Shooting with a truncated series for a quartic-plus-sextic potential on the half-line

(a) A particle on the half-line x > 0, with ψ(0) = 0, has H = −d²/dx² + V with V = 4x⁶ + x⁴/4 (ħ²/2m = 1). E₀ is its lowest energy. Enclose E₀ with a few terms of a Taylor series.
(b) As in (a), with V = 4x⁶ + x⁴.
(c) As in (a), with V = 4x⁶ + 9x⁴.

(a) Writing ψ = xf(x) makes f a radial function in 3 dimensions, with ∇²f = f″ + 2f′/x and weight x².

Solve (H − E)Pφ = 0 by a series P = Σcₙxⁿ with c₀ = 1, and cut it off, leaving (H − E)Pφ = Rφ. If P > 0 and R ≥ 0, Barta's inequality gives E₀ ≥ E. If R ≤ 0 up to a first zero of P, then Pφ cut off there is a trial state, and E₀ ≤ E.

With E = 5 and φ = e^(−2x²), n(n + 1)cₙ = (8n − 9)cₙ₋₂ − 16cₙ₋₄ + (1/4)cₙ₋₆ + 4cₙ₋₈. So c₂ = 7/6 and c₄ = (161/6 − 16)/20 = 13/24. Stopping there,
  P = 13x⁴/24 + 7x²/6 + 1 > 0
  R = 13x¹⁰/6 + 461x⁸/96 − 35x⁶/8 + 65x⁴/24 = (735/416)x⁴(x² − 26/21)² + 13x¹⁰/6 + 947x⁸/312 ≥ 0
so E₀ ≥ 5.

With E = 7 and φ = e^(−3x²/2), n(n + 1)cₙ = (6n − 10)cₙ₋₂ − 9cₙ₋₄ + (1/4)cₙ₋₆ + 4cₙ₋₈. So c₂ = 2/6 = 1/3, c₄ = (14/3 − 9)/20 = −13/60 and c₆ = (−169/30 − 3 + 1/4)/42 = −503/2520. Stopping there,
  P(2) = 1 + 4/3 − 52/15 − 4024/315 < 0
  −R = 503x¹²/630 + 9239x¹⁰/10080 − 5167x⁸/1680 + 391x⁶/252 = x⁶(x² − 1)²(503x²/630 + 115/224) + 2x⁶(x² − 205/288)² + 1031x⁶/41472 ≥ 0 up to x = 2
so E₀ ≤ 7.

So 5.00 ≤ E₀ ≤ 7.00, a gap of 32% of the zero-point energy. Numerically (uncertified) E₀ ≈ 6.232. On the same scale the lower bound misses it by 20%, and the upper by 12%.

(b) With E = 5 and φ = e^(−2x²), n(n + 1)cₙ = (8n − 9)cₙ₋₂ − 16cₙ₋₄ + cₙ₋₆ + 4cₙ₋₈. So c₂ = 7/6 and c₄ = (161/6 − 16)/20 = 13/24. Stopping there,
  P = 13x⁴/24 + 7x²/6 + 1 > 0
  R = 13x¹⁰/6 + 125x⁸/24 − 7x⁶/2 + 83x⁴/24 = x⁴(x² − 1/2)²(13x²/6 + 59/8) + 10x⁶/3 + 155x⁴/96 ≥ 0
so E₀ ≥ 5.

With E = 7 and φ = e^(−2x²), n(n + 1)cₙ = (8n − 11)cₙ₋₂ − 16cₙ₋₄ + cₙ₋₆ + 4cₙ₋₈. So c₂ = 5/6, c₄ = (35/2 − 16)/20 = 3/40 and c₆ = (111/40 − 40/3 + 1)/42 = −1147/5040. Stopping there,
  P(2) = 1 + 10/3 + 6/5 − 4588/315 < 0
  −R = 1147x¹²/1260 − 73x¹⁰/1008 − 3553x⁸/504 + 42479x⁶/5040 = x⁶(x² − 5/3)²(1147x²/1260 + 8957/3024) + 223x⁸/756 + 6827x⁶/34020 ≥ 0 up to x = 2
so E₀ ≤ 7.

So 5.00 ≤ E₀ ≤ 7.00, a gap of 31% of the zero-point energy. Numerically (uncertified) E₀ ≈ 6.509. On the same scale the lower bound misses it by 23%, and the upper by 7.5%.

(c) With E = 8 and φ = e^(−x²), n(n + 1)cₙ = (4n − 10)cₙ₋₂ − 4cₙ₋₄ + 9cₙ₋₆ + 4cₙ₋₈. So c₂ = (−2)/6 = −1/3, c₄ = (−2 − 4)/20 = −3/10 and c₆ = (−21/5 + 4/3 + 9)/42 = 46/315. Stopping there,
  P = 46x⁶/315 − 3x⁴/10 − x²/3 + 1 = (x² − 2)²(46x²/315 + 1/4) + 43x⁴/1260 + 26x²/315 > 0
  R = 184x¹²/315 + 4x¹⁰/35 − 2909x⁸/630 + 341x⁶/63 = x⁶(x² − 2)²(184x²/315 + 142/315) + 2x⁶(x² − 649/504)² + 186187x⁶/635040 ≥ 0
so E₀ ≥ 8.

With E = 9 and φ = e^(−5x²/2), n(n + 1)cₙ = (10n − 14)cₙ₋₂ − 25cₙ₋₄ + 9cₙ₋₆ + 4cₙ₋₈. So c₂ = 6/6 = 1, c₄ = (26 − 25)/20 = 1/20 and c₆ = (23/10 − 25 + 9)/42 = −137/420. Stopping there,
  P(2) = 1 + 4 + 4/5 − 2192/105 < 0
  −R = 137x¹²/105 + 383x¹⁰/140 − 2647x⁸/210 + 1369x⁶/140 = x⁶(x² − 1)²(137x²/105 + 113/84) + 4x⁶(x² − 589/420)² + 24989x⁶/44100 ≥ 0 up to x = 2
so E₀ ≤ 9.

So 8.00 ≤ E₀ ≤ 9.00, a gap of 11% of the zero-point energy. Numerically (uncertified) E₀ ≈ 8.733. On the same scale the lower bound misses it by 8.4%, and the upper by 3.1%.